A moment bootstrap for the t–J–V model on the chain at n = 3/5

Spin-½ electrons move on an infinite one-dimensional lattice, and the operators c are projected so that no site is doubly occupied. The bonds are j–(j+1). Each site has two bonds.

  H = Σ_bonds [−t T_ij + V n_i n_j + J(S_i·S_j − (1/4) n_i n_j)],

with T_ij = Σ_σ (c†_iσ c_jσ + h.c.), n_i = n_i↑ + n_i↓ and S_i the spin at i. Here t = 1, V = 3 and J = 2. There are n = 3/5 electrons per site, and e is the ground-state energy per site. Which families of operators raise the lower bound on e most?

Bounds on e are rounded outwards (lower ones down, upper ones up), and a tiny safety margin can shift even round values. Gaps and percentages come from the rounded bounds.

For any operators O_a, the matrix ⟨O_a† O_b⟩ is positive semidefinite. The expectation values (moments) of a ground state averaged over the symmetries of H obey this. So the least energy of all symmetric moments that do, and that have the given density, is a lower bound, which a sum of squares certifies. The equation of motion
  [c_1↑, H] = −[c_0↑ + c_2↑] + 2.5 [n_0 + n_2] c_1↑ + ([S_0 + S_2]·σ c_1)↑ + 0.5 n_1 [c_0↑ + c_2↑] − (S_1·σ [c_0 + c_2])↑
suggests which O to try, with σ the Pauli matrices.

Positive density matrices on single bonds, kept throughout, give e ≥ −0.6001. At that optimum the amplitudes g = ⟨c†_i↑ c_j↑⟩ around a site have Σg² = 2 × 0.200² ≈ 0.080, within Pauli's limit ⟨n↑⟩(1 − ⟨n↑⟩) = 0.300 × 0.700 ≈ 0.210. Operators are taken from windows: those of radius 0 to 10, counted in bonds, around the sites 0 1 2 3 4 5 6 7 hold 8, 10, 12, 14, …, 26 and 28 sites. Taking as O every c_i and c†_i in the largest window gains nothing at this precision. That optimum has Σg² = 2 × 0.200² ≈ 0.080. The site is empty, spin up or spin down with probabilities 0.400, 0.300 and 0.300, and Cauchy–Schwarz limits Σg² to 0.400 × 0.300 ≈ 0.120.

Upper bounds come from trial states. Uncorrelated sites, filled at random, have energy 0.9. A Fermi sea with one fixed spin direction on each site in a tripled cell (a net spin of 0.14 per site, densities that differ by up to 0.31 on equivalent sites) gives e ≤ 0.1923. Matrix-product states of bond dimension 16, 40 and 100 give e ≤ −0.2309, −0.2334 and −0.2339. A gap is the distance from a lower bound to −0.2339, relative to the energy 0.9 + 0.2339 = 1.1339 gained over the uncorrelated sites.

Each round now tries every remaining family and keeps the best. One-site operators fill the window of radius 7, and the others that of radius 6, which has 19 bonds. Here a pair i, j is a bond; a triple i, j, k is any three connected sites; l is two bonds from i; ñ_i = n_i − 2/3. Adjoints and all spin components are included. The 5-site ρ is the density matrix of the sites 0 1 2 3 4. A ground state also has ⟨[H, O]⟩ = 0, which is tried for number-conserving O of low degree whose equation needs no new moments. Each entry is the rise of the rounded lower bound, in percent of the distance 0.3662 from −0.6001 to the upper bound, and 0 stands for anything under 0.05.
family | new moments at first | round 1 | round 2 | round 3 | round 4 | round 5
{n_i, S_i, c†_i c_j} | 148 | 58.3 | 6.8 | kept | kept | kept
c_i c_j | 36 | 0 | 0 | 0 | 0 | 0
ñ_i c_j | 97 | 32.4 | 0.9 | 0 | 0 | 0
S_i c_j | 149 | 41.7 | 0.9 | 0 | 0 | 0
S_i S_j | 53 | 0 | 0 | 1.7 | kept | kept
ñ_i ñ_j | 19 | 0 | 0 | 0 | 0 | 0
c†_i c_j c_k | 563 | 15.8 | 1.7 | 0 | 0 | 0
c_i c_j c_k | 77 | 0 | 1.1 | 0 | 0 | 0
S_i c_l | 144 | 0 | 0 | 0 | 0 | 0
S_i S_l | 52 | 0 | 0 | 0.2 | 1.3 | kept
5-site ρ | 283 | 83.0 | kept | kept | kept | kept
⟨[H, O]⟩ = 0 | 0 | no equations | 0.3 | 0.2 | 0.3 | 0.3
Once {n_i, S_i, c†_i c_j} is in, the gain from S_i S_j grows from 0% to 1.7%. Once S_i S_j is in, the gain from S_i S_l grows from 0.2% to 1.3%. Most of what {n_i, S_i, c†_i c_j} offered in round 1 is also supplied by 5-site ρ. Most of what S_i c_j offered in round 1 is also supplied by 5-site ρ.

In the ladder each row adds to those above it. The last columns are some uncertified means at one optimum. Sums and limits use their unrounded values.
added | moments | largest matrix | seconds for this solve alone | lower bound | gap | T_ij | S_i·S_j | n_i n_j | Σg² | its Cauchy–Schwarz limit
bonds only | 4 | 2 | <0.1 | −0.6001 | 32% | 0.800 | −0.150 | 0.200 | 0.080 | 0.120
c_i | 30 | 28 | <0.1 | −0.6001 | 32% | 0.800 | −0.150 | 0.200 | 0.080 | 0.120
5-site ρ | 313 | 30 | 0.5 | −0.2960 | 5.5% | 0.610 | −0.139 | 0.237 | 0.047 | 0.120
{n_i, S_i, c†_i c_j} | 439 | 61 | 0.7 | −0.2710 | 3.3% | 0.569 | −0.150 | 0.239 | 0.040 | 0.120
S_i S_j | 530 | 80 | 0.7 | −0.2646 | 2.7% | 0.565 | −0.144 | 0.236 | 0.040 | 0.120
S_i S_l | 666 | 98 | 2 | −0.2598 | 2.3% | 0.560 | −0.146 | 0.237 | 0.039 | 0.120
⟨[H, O]⟩ = 0 | 666 | 98 | 0.9 | −0.2586 | 2.2% | 0.568 | −0.143 | 0.238 | 0.040 | 0.120

From the bound −0.2586 after round 5, leaving out 5-site ρ costs 0.0501; {n_i, S_i, c†_i c_j} costs 0.0362; S_i S_j costs 0.0110; S_i S_l costs 0.0050; ⟨[H, O]⟩ = 0 costs 0.0012; c_i costs next to nothing.

The gap 0.0247 of the best bound splits among the terms of H by the difference of their uncertified means:
term | coefficient per site | mean in the bound | in the best trial state | part of the gap
T_ij | −1 | 0.5676 | 0.5582 | 0.009
S_i·S_j | 2 | −0.1434 | −0.1396 | 0.008
n_i n_j | 2.5 | 0.2383 | 0.2414 | 0.008

Result: −0.2586 ≤ e ≤ −0.2339, a gap of 2.2%. The best mean-field energy found, 0.1923, is too high by 0.4262 to 0.4509.